Traces of powers of H for an Ising–XXZ model on an open chain of four sites

Each site has a spin ½ with Pauli matrices X, Y, Z, and a string is a product of these. From symmetries and four moments of the spectrum, bound the lowest eigenvalue E₀ of
  (a) H = 3Z₁Z₂ + Z₂Z₃ + 3Z₃Z₄ + 3X₃X₄ + 3Y₃Y₄ + 3X₁X₂ + 3Y₁Y₂
  (b) H = 2Z₁Z₂ + 3Z₂Z₃ + 2Z₃Z₄ + X₃X₄ + Y₃Y₄ + X₁X₂ + Y₁Y₂

Bounds are rounded outwards (lower ones down, upper ones up). Percentages come from the rounded numbers as printed.

(a) Let τ be the trace divided by 16, which picks out the constant term. Then τ(H) = 0 and τ(H²) = 9 + 1 + 9 + 9 + 9 + 9 + 9 = 55. The commuting pairs give
  2(3Z₁Z₂)(Z₂Z₃) = 6Z₁Z₃
  2(3Z₁Z₂)(3Z₃Z₄) = 18Z₁Z₂Z₃Z₄
  2(3Z₁Z₂)(3X₃X₄) = 18Z₁Z₂X₃X₄
  2(3Z₁Z₂)(3Y₃Y₄) = 18Z₁Z₂Y₃Y₄
  2(3Z₁Z₂)(3X₁X₂) = −18Y₁Y₂
  2(3Z₁Z₂)(3Y₁Y₂) = −18X₁X₂
  2(Z₂Z₃)(3Z₃Z₄) = 6Z₂Z₄
  2(3Z₃Z₄)(3X₃X₄) = −18Y₃Y₄
  2(3Z₃Z₄)(3Y₃Y₄) = −18X₃X₄
  2(3Z₃Z₄)(3X₁X₂) = 18X₁X₂Z₃Z₄
  2(3Z₃Z₄)(3Y₁Y₂) = 18Y₁Y₂Z₃Z₄
  2(3X₃X₄)(3Y₃Y₄) = −18Z₃Z₄
  2(3X₃X₄)(3X₁X₂) = 18X₁X₂X₃X₄
  2(3X₃X₄)(3Y₁Y₂) = 18Y₁Y₂X₃X₄
  2(3Y₃Y₄)(3X₁X₂) = 18X₁X₂Y₃Y₄
  2(3Y₃Y₄)(3Y₁Y₂) = 18Y₁Y₂Y₃Y₄
  2(3X₁X₂)(3Y₁Y₂) = −18Z₁Z₂
so H² = 55 + 6Z₁Z₃ + 18Z₁Z₂Z₃Z₄ + 18Z₁Z₂X₃X₄ + 18Z₁Z₂Y₃Y₄ − 18Y₁Y₂ − 18X₁X₂ + 6Z₂Z₄ − 18Y₃Y₄ − 18X₃X₄ + 18X₁X₂Z₃Z₄ + 18Y₁Y₂Z₃Z₄ − 18Z₃Z₄ + 18X₁X₂X₃X₄ + 18Y₁Y₂X₃X₄ + 18X₁X₂Y₃Y₄ + 18Y₁Y₂Y₃Y₄ − 18Z₁Z₂. Pairing equal strings, τ(H³) = 3·(−18) + 3·(−18) + 3·(−18) + 3·(−18) + 3·(−18) + 3·(−18) = −324 and τ(H⁴) = 55² + 6² + 18² + 18² + 18² + 18² + 18² + 6² + 18² + 18² + 18² + 18² + 18² + 18² + 18² + 18² + 18² + 18² = 7957.

By Samuelson's inequality, a value taken by a fraction w of a list is within √(variance·(1/w − 1)) of its mean. With w = 1/16, E₀ ≥ −√(55·15) = −5√33 ≥ −28.7229.

The same inequality holds for the spectrum of H². For H², the variance is τ(H⁴) − τ(H²)². Here the mean is 55 and the variance is 7957 − 3025 = 4932. So E₀² ≤ 55 + √(4932·15) = 55 + 6√2055, and E₀ ≥ −18.083.

The best mixed state proportional to (H − b)² has as its energy the lower root of τ(H²)x² − τ(H³)x − τ(H²)². From 55x² + 324x − 3025 = 0, E₀ ≤ −10.9251. To do better, take the state with X₁X₂ = Z₁Z₂ = X₃X₄ = Y₃Y₄ = −1. Only products of the fixed strings have nonzero means, so ⟨Z₂Z₃⟩ = 0, ⟨Z₃Z₄⟩ = ⟨Y₁Y₂⟩ = −1. This gives ⟨H⟩ = 3·(−1) + 3·(−1) + 3·(−1) + 3·(−1) + 3·(−1) + 3·(−1) = −18.

Hence −18.083 ≤ E₀ ≤ −18, a gap of 0.46% of the trial energy's depth below the spectrum's mean (at 0). Numerically (uncertified) E₀ ≈ −18.0416, so the upper bound has 50% of the slack.

(b) Here τ(H²) = 4 + 9 + 4 + 1 + 1 + 1 + 1 = 21. The commuting pairs give
  2(2Z₁Z₂)(3Z₂Z₃) = 12Z₁Z₃
  2(2Z₁Z₂)(2Z₃Z₄) = 8Z₁Z₂Z₃Z₄
  2(2Z₁Z₂)(X₃X₄) = 4Z₁Z₂X₃X₄
  2(2Z₁Z₂)(Y₃Y₄) = 4Z₁Z₂Y₃Y₄
  2(2Z₁Z₂)(X₁X₂) = −4Y₁Y₂
  2(2Z₁Z₂)(Y₁Y₂) = −4X₁X₂
  2(3Z₂Z₃)(2Z₃Z₄) = 12Z₂Z₄
  2(2Z₃Z₄)(X₃X₄) = −4Y₃Y₄
  2(2Z₃Z₄)(Y₃Y₄) = −4X₃X₄
  2(2Z₃Z₄)(X₁X₂) = 4X₁X₂Z₃Z₄
  2(2Z₃Z₄)(Y₁Y₂) = 4Y₁Y₂Z₃Z₄
  2(X₃X₄)(Y₃Y₄) = −2Z₃Z₄
  2(X₃X₄)(X₁X₂) = 2X₁X₂X₃X₄
  2(X₃X₄)(Y₁Y₂) = 2Y₁Y₂X₃X₄
  2(Y₃Y₄)(X₁X₂) = 2X₁X₂Y₃Y₄
  2(Y₃Y₄)(Y₁Y₂) = 2Y₁Y₂Y₃Y₄
  2(X₁X₂)(Y₁Y₂) = −2Z₁Z₂
so H² = 21 + 12Z₁Z₃ + 8Z₁Z₂Z₃Z₄ + 4Z₁Z₂X₃X₄ + 4Z₁Z₂Y₃Y₄ − 4Y₁Y₂ − 4X₁X₂ + 12Z₂Z₄ − 4Y₃Y₄ − 4X₃X₄ + 4X₁X₂Z₃Z₄ + 4Y₁Y₂Z₃Z₄ − 2Z₃Z₄ + 2X₁X₂X₃X₄ + 2Y₁Y₂X₃X₄ + 2X₁X₂Y₃Y₄ + 2Y₁Y₂Y₃Y₄ − 2Z₁Z₂. Pairing equal strings, τ(H³) = 2·(−2) + 2·(−2) − 4 − 4 − 4 − 4 = −24 and τ(H⁴) = 21² + 12² + 8² + 4² + 4² + 4² + 4² + 12² + 4² + 4² + 4² + 4² + 2² + 2² + 2² + 2² + 2² + 2² = 945.

With w = 1/16, E₀ ≥ −√(21·15) = −3√35 ≥ −17.7483.

The same inequality holds for the spectrum of (H − 1)². For (H − a)², the mean is τ(H²) + a² and the variance is τ(H⁴) − τ(H²)² − 4aτ(H³) + 4a²τ(H²). Here the mean is 21 + 1 = 22 and the variance is 945 − 441 + 96 + 84 = 684. So (E₀ − 1)² ≤ 22 + √(684·15) = 22 + 6√285, and E₀ ≥ −10.1037.

From 21x² + 24x − 441 = 0, E₀ ≤ −5.1894. To do better, take these blocks side by side (unnormalized, with Z = 1 on ↑):
  2|↑↓⟩ − 5|↓↑⟩ on sites 1 and 2, with ⟨Z₂⟩ = 21/29, ⟨X₁X₂⟩ = ⟨Y₁Y₂⟩ = −20/29, ⟨Z₁Z₂⟩ = −1
  2|↑↓⟩ − 5|↓↑⟩ on sites 3 and 4, with ⟨Z₃⟩ = −21/29, ⟨X₃X₄⟩ = ⟨Y₃Y₄⟩ = −20/29, ⟨Z₃Z₄⟩ = −1
A term's mean is the product of its parts' means in the blocks. This gives ⟨H⟩ = 2·(−1) + 3·(21/29)·(−21/29) + 2·(−1) − 20/29 − 20/29 − 20/29 − 20/29 = −7007/841 ≤ −8.3317.

Hence −10.1037 ≤ E₀ ≤ −8.3317, a gap of 21% of the trial energy's depth below the spectrum's mean (at 0). Numerically E₀ ≈ −9.0000, so the lower bound has 62% of the slack.